Blume–Emery–Griffiths model on the stacked triangular lattice, with J₁, J₂, K₁, h and D

The infinite stacked triangular lattice consists of the integer points (x, y, z), with metric R² = x² + xy + y² + 2z². Each site has a spin S = 0 or ±1, and H = Σ J SᵢSⱼ + Σ K Sᵢ²Sⱼ² + Σ D Sᵢ² − Σ h Sᵢ, counting each pair once, with couplings labelled by symmetry class.

class | R² | example | pairs per site
1 | 1 | (0,0,0) to (1,0,0) | 3
2 | 2 | (0,0,0) to (0,0,1) | 1

Bound the ground-state energy per site, E₀, for (J₁, J₂, K₁, h, D) = (6, 1, 2, 3, 5), (10, −4, 3, 8, 11), (4, 1, 1, 8, 1) and (3, 1, 2, 7, 2).

With spatial averages M = ⟨S⟩, Q = ⟨S²⟩, C = ⟨SᵢSⱼ⟩ and X = ⟨Sᵢ²Sⱼ²⟩, the energy per site is E = 3J₁C₁ + J₂C₂ + 3K₁X₁ − hM + DQ. An inequality that holds in every state of a small cluster can be averaged over all the cluster's symmetry images. That makes it a linear constraint on these moments in any configuration, periodic or not. Below, a, b, c, … are the values on a cluster's sites, in order, and brackets give the classes of their pairs. Each step adds a constraint that the last optimum violates, and minimizes E again. The steps were picked from a wider search, with the final certificate known.

For (6, 1, 2, 3, 5), E = −3M + 5Q + 18C₁ + C₂ + 6X₁. Term by term, E ≥ −22 at the moments (M, Q, C₁, C₂, X₁) = (1, 0, −1, −1, 0).
On the site a (0,0,0), the integer N = a has ⟨N⟩ = M and ⟨N²⟩ = Q, so N(N−1) ≥ 0 gives L₁ = −M + Q ≥ 0. It was −1 at the last optimum; now linear programming gives E ≥ −19 at (0, 0, −1, −1, 0).
On (0,0,0), (1,0,0) [in class 1], (a+b)(a+b−1) ≥ 0 gives L₂ = −M + Q + C₁ ≥ 0. It was −1; now E ≥ −16 at (−1, 0, −1, −1, 0).
On (0,0,0), (0,0,1) [in class 2], (a+b)(a+b+1) ≥ 0 gives L₃ = M + Q + C₂ ≥ 0. It was −2; now E ≥ −14 at (0, 1, −1, −1, 0).
On the sites of L₂, ab + a²b² ≥ 0 in all 3² states, so L₄ = C₁ + X₁ ≥ 0. It was −1; now E ≥ −8 at (0, 1, −1, −1, 1).
On the equilateral triangle a (0,0,0), b (1,0,0), c (0,1,0) [all pairs in class 1], (a+b+c)(a+b+c−1) ≥ 0 gives L₅ = −M + Q + 2C₁ ≥ 0. It was −1; now E ≥ −4 at (−1, 1, −1, 0, 1).
On the sites of L₅, (a+b+c)(a+b+c+1) ≥ 0 gives L₆ = M + Q + 2C₁ ≥ 0. It was −2; now E ≥ −2 at (0, 1, −1/2, −1, 1/2).
On the sites of L₂, −a² − b² + a²b² ≥ −1 in all 3² states, so L₇ = 1 − 2Q + X₁ ≥ 0. It was −1/2; now E ≥ −4/3 at (0, 2/3, −1/3, −2/3, 1/3).
The certificate is E + 4/3 = L₃ + (14/3)L₄ + (16/3)L₅ + (4/3)L₆ + (4/3)L₇, in which no term is negative. From above, a search of periodic cells suggests S = −1 where 2x − 2y + 3z ≡ 0, 1 mod 6; S = +1 for 3, 4; otherwise S = 0 (6-site cell). Per cell SᵢSⱼ sums to −6 over 18 and −4 over 6 pairs, which matches the optimum, so E₀ = −4/3.
Relative to the ordering energy (a uniformly random configuration’s energy minus this one’s), 6 + 4/3 = 22/3, the gap went 282%, 241%, 200%, 173%, 91%, 36%, 9.1%, 0, and dropping one constraint reopens it to 4.5% (L₃), 16% (L₄), 36% (L₅), 36% (L₆) or 9.1% (L₇). For general couplings the multipliers are J₂ on L₃, (12K₁ + 2D − 3J₁ − 2J₂)/3 on L₄, (6J₁ + 4J₂ − 6K₁ + 3h − D)/6 on L₅, (6J₁ − 2J₂ − 6K₁ − 3h − D)/6 on L₆ and (3J₁ + 2J₂ − 3K₁ − 2D)/3 on L₇. Varying D alone, the proof holds for −2 ≤ D ≤ 7. Above 7 the structure is beaten by S = 0 everywhere, with moments (0, 0, 0, 0, 0).

For (10, −4, 3, 8, 11), E = −8M + 11Q + 30C₁ − 4C₂ + 9X₁. With L₁ to L₇, E ≥ −4 at (0, 0, 0, 1, 0).
On the sites of L₃, (a−b)(a−b−1) ≥ 0 gives L₈ = Q − C₂ ≥ 0. It was −1; now E ≥ −7/3 at (0, 2/3, −1/3, 2/3, 1/3).
The certificate is E + 7/3 = (20/3)L₄ + (59/6)L₅ + (11/6)L₆ + (7/3)L₇ + 4L₈. Take S = −1 where x − y ≡ 0 mod 3; S = +1 for 1; otherwise S = 0 (3-site cell). Per cell SᵢSⱼ sums to −3 over 9 and 2 over 3 pairs, which matches the optimum, so E₀ = −7/3.
Relative to the ordering energy, 34/3 + 7/3 = 41/3, the gap went 12%, 0, and dropping one constraint reopens it to 12% (L₄), 36% (L₅), 27% (L₆), 8.5% (L₇) or 12% (L₈). As M = −(1/2)L₅ + (1/2)L₆, any configuration within ε of E₀ has −(3/59)ε ≤ M ≤ (3/11)ε.

For (4, 1, 1, 8, 1), E = −8M + Q + 12C₁ + C₂ + 3X₁. With L₁ to L₈, E ≥ −5 at (1, 1, 0, −1, 1).
On the sites of L₃, (a+b)(a+b−1) ≥ 0 gives L₉ = −M + Q + C₂ ≥ 0. It was −1; now E ≥ −4 at (1, 1, 0, 0, 1).
On the sites of L₃, −a − b + ab ≥ −1 in all 3² states, so L₁₀ = 1 − 2M + C₂ ≥ 0. It was −1; now E ≥ −7/2 at (1/2, 1/2, 0, 0, 0).
On the sites of L₅, (a+b+c−1)(a+b+c−2) ≥ 0 gives L₁₁ = 2 − 9M + 3Q + 6C₁ ≥ 0. It was −1; now E ≥ −10/3 at (1/3, 5/9, −1/9, −2/9, 1/9).
On (0,0,0), (1,0,0), (0,1,0), add these lines, whose means follow the arrows:
  −(a + b + c) → −3M
  −(a² + b² + c²) → −3Q
  ab + ac + bc → 3C₁
  a²b² + a²c² + b²c² → 3X₁
Over 3³ states the least sum is −2, so L₁₂ = 2 − 3M − 3Q + 3C₁ + 3X₁ ≥ 0. It was −2/3; now E ≥ −19/6 at (1/6, 5/6, −1/3, −2/3, 2/3).
The certificate is E + 19/6 = (11/2)L₅ + 2L₇ + (1/2)L₉ + (1/2)L₁₀ + (1/3)L₁₂. Take S = 0 where 2x − 2y + 3z ≡ 0 mod 6; S = −1 for 4, 5; otherwise S = +1 (6-site cell). Per cell SᵢSⱼ sums to −6 over 18 and −4 over 6 pairs, which matches the optimum, so E₀ = −19/6.
Relative to the ordering energy, 2 + 19/6 = 31/6, the gap went 35%, 16%, 6.5%, 3.2%, 0, and dropping one constraint reopens it to 30% (L₅), 6.5% (L₇), 1.6% (L₉), 3.2% (L₁₀) or 3.2% (L₁₂). The simpler choice of S = −1 where x − y − z ≡ 0 mod 3; otherwise S = +1 (3-site cell) has moments (1/3, 1, −1/3, −1/3, 1), so the certificate's nonzero term is L₉ = 1/3, and it lies (1/2)·(1/3) = 1/6 above the lower bound.

For (3, 1, 2, 7, 2), E = −7M + 2Q + 9C₁ + C₂ + 6X₁. With L₁ to L₁₂, E ≥ −5/3 at (1/3, 1/3, 0, 0, 0).
The certificate is E + 5/3 = (1/4)L₁ + (13/4)L₅ + L₉ + (5/6)L₁₂ + (7/2)X₁. Take S = +1 where x − y − z ≡ 0 mod 3; otherwise S = 0 (3-site cell). Per cell SᵢSⱼ sums to 0 over 9 and 0 over 3 pairs, which matches the optimum, so E₀ = −5/3.
Relative to the ordering energy, 4 + 5/3 = 17/3, dropping one constraint reopens the gap to 5.9% (L₉) or 2.9% (L₁₂). Dropping just L₁ or L₅ costs nothing. For general couplings the multipliers are (3h + D − 6J₁ − 4J₂)/4 on L₁, (6J₁ − h + D)/4 on L₅, J₂ on L₉, (h − D)/6 on L₁₂ and (6K₁ − h + D)/2 on X₁. Varying J₂ alone, the proof holds for 0 ≤ J₂ ≤ 5/4. Below 0 the structure is beaten by S = +1 where x − y ≡ 0 mod 3; otherwise S = 0 (3-site cell), with moments (1/3, 1/3, 0, 1/3, 0).

The searches whose results were kept took 0.4 s.